Consistent marginals for the spin-1 Heisenberg chain of linked triangles with biquadratic exchange

Each cell n ∈ ℤ has spins aₙ, bₙ and cₙ of length 1 (ħ = 1), and

H = Σₙ [aₙ·bₙ + bₙ·cₙ + aₙ·cₙ + cₙ·aₙ₊₁ − 0.5 [(aₙ·bₙ)² + (bₙ·cₙ)² + (aₙ·cₙ)² + (cₙ·aₙ₊₁)²]].

Bound the ground-state energy per cell, e, by requiring a cluster's density matrix to look translation invariant.

Gaps and percentages come from the printed, rounded numbers, unless stated otherwise.

On the consecutive sites a₁, b₁, c₁, a₂, b₂, c₂ (written a₁…c₂), sharing each term equally among its copies gives

K = (1/2) (a₁·b₁ + a₂·b₂ + b₁·c₁ + b₂·c₂ + a₁·c₁ + a₂·c₂) + c₁·a₂ − (1/4) [(a₁·b₁)² + (a₂·b₂)² + (b₁·c₁)² + (b₂·c₂)² + (a₁·c₁)² + (a₂·c₂)²] − (1/2) (c₁·a₂)²,

whose translates add up to H. The lowest sectors of K begin at −9.395 for total spin 0 (15 multiplets), −8.329 for 1 (36) and −7.911 for 2 (40). So e ≥ −9.395 (bounds are verified and rounded outwards). Averaged over translations, the true state has the same reduced density matrix (marginal) on a₁b₁c₁ and a₂b₂c₂, and minimizing ⟨K⟩ under that condition raises the bound to −8.327. To see what matters, each row below requires one more operator to have the same mean on all its copies in the cluster. Each was picked for its gain and simplicity, from up to 13 tried at that step.

operator | copies' means in the previous optimal density matrix | e ≥ | part of the full gain so far | lost if only this row is dropped (from unrounded values)
aₙ·bₙ | −1.98, −0.01 | −8.614 | 73% | 2%
(bₙ·cₙ)² | 1.96, 3.32 | −8.396 | 94% | 11%
(aₙ·bₙ)² | 2.79, 2.42 | −8.330 | 99.7% | 6%

The multipliers of these conditions add terms that cancel between translates. Rounded, they give the certificate

K′ = 0.75 a₁·b₁ + 0.25 a₂·b₂ + 0.5 b₁·c₁ + 0.5 b₂·c₂ + 0.5 a₁·c₁ + 0.5 a₂·c₂ + c₁·a₂ + 0.25 (a₁·b₁)² − 0.75 (a₂·b₂)² − 0.5 (b₁·c₁)² − 0.25 (a₁·c₁)² − 0.25 (a₂·c₂)² − 0.5 (c₁·a₂)².

The lowest sectors of K′ begin at −8.380 for total spin 0, −8.3963 for 1 and −8.229 for 2. So e ≥ −8.397. The last row's −8.330 uses the multipliers before rounding, and the full −8.327 uses all the conditions, in separate certificates.

Matrix-product states of bond dimension χ give e ≤ −7.235 (χ = 2), −7.970 (χ = 4), −8.065 (χ = 8), −8.101 (χ = 16) and −8.106 (χ = 32). The best product state found has −5.880, so the correlation energy is about 2.226. The table's three lower bounds impose no condition, equal means for the terms of H, and equal marginals. The gap from the third to −8.106 is given relative to the correlation energy.

best cluster tried of each length | states | no condition | terms of H | marginals | gap | time
a₁…a₂ | 81 | −9.450 | −9.450 | −9.450 | 60% | 0.1 s
c₁…a₃ | 243 | −8.346 | −8.346 | −8.346 | 11% | 0.07 s
a₁…c₂ | 729 | −9.395 | −8.328 | −8.327 | 9.9% | 0.4 s
a₁…a₃ | 2187 | −8.563 | −8.225 | −8.222 | 5.2% | 1 s
a₁…b₃ | 6561 | −8.720 | −8.206 | −8.189 | 3.7% | 8 s

Hence −8.189 ≤ e ≤ −8.106. The lower bound comes from the marginals on a₁…b₃, by a separate certificate that is not printed. On a₁…b₃, operators outside H close 17% of the gap left at −8.206.

uncertified mean | optimum on 6 spins | on 8 | trial state
aₙ·bₙ | −0.973 | −0.989 | −0.951
bₙ·cₙ | −0.973 | −0.983 | −0.951
aₙ·cₙ | 0.002 | 0.063 | 0.010
cₙ·aₙ₊₁ | −1.434 | −1.379 | −1.381
(aₙ·bₙ)² | 2.586 | 2.623 | 2.569
(bₙ·cₙ)² | 2.586 | 2.611 | 2.569
(aₙ·cₙ)² | 1.613 | 1.551 | 1.544
(cₙ·aₙ₊₁)² | 3.114 | 3.015 | 2.985

The optimum has entropy under 0.01 bits on a₁…c₂ but 2.95 on a₁b₁c₁, a drop that no translation-invariant state can have. On a₁…b₃ the drop is 1.6 bits.

With coefficient g on O = (aₙ·bₙ)² + (bₙ·cₙ)² + (aₙ·cₙ)² + (cₙ·aₙ₊₁)², equal marginals within a₁…b₃ and freshly optimized trial states with χ ≤ 16 give:

g | e ≥ | e ≤ | product state | gap | ⟨O⟩ at the optimum | in the trial state
−0.25 | −5.800 | −5.732 | −4.181 | 4.4% | 9.130 | 8.969
−0.5 | −8.189 | −8.101 | −5.880 | 4.0% | 9.801 | 9.655
−0.75 | −10.665 | −10.539 | −7.598 | 4.3% | 9.985 | 9.832
−1 | −13.174 | −13.010 | −9.336 | 4.5% | 10.072 | 9.924
−1.5 | −18.233 | −17.996 | −12.880 | 4.6% | 10.150 | 10.009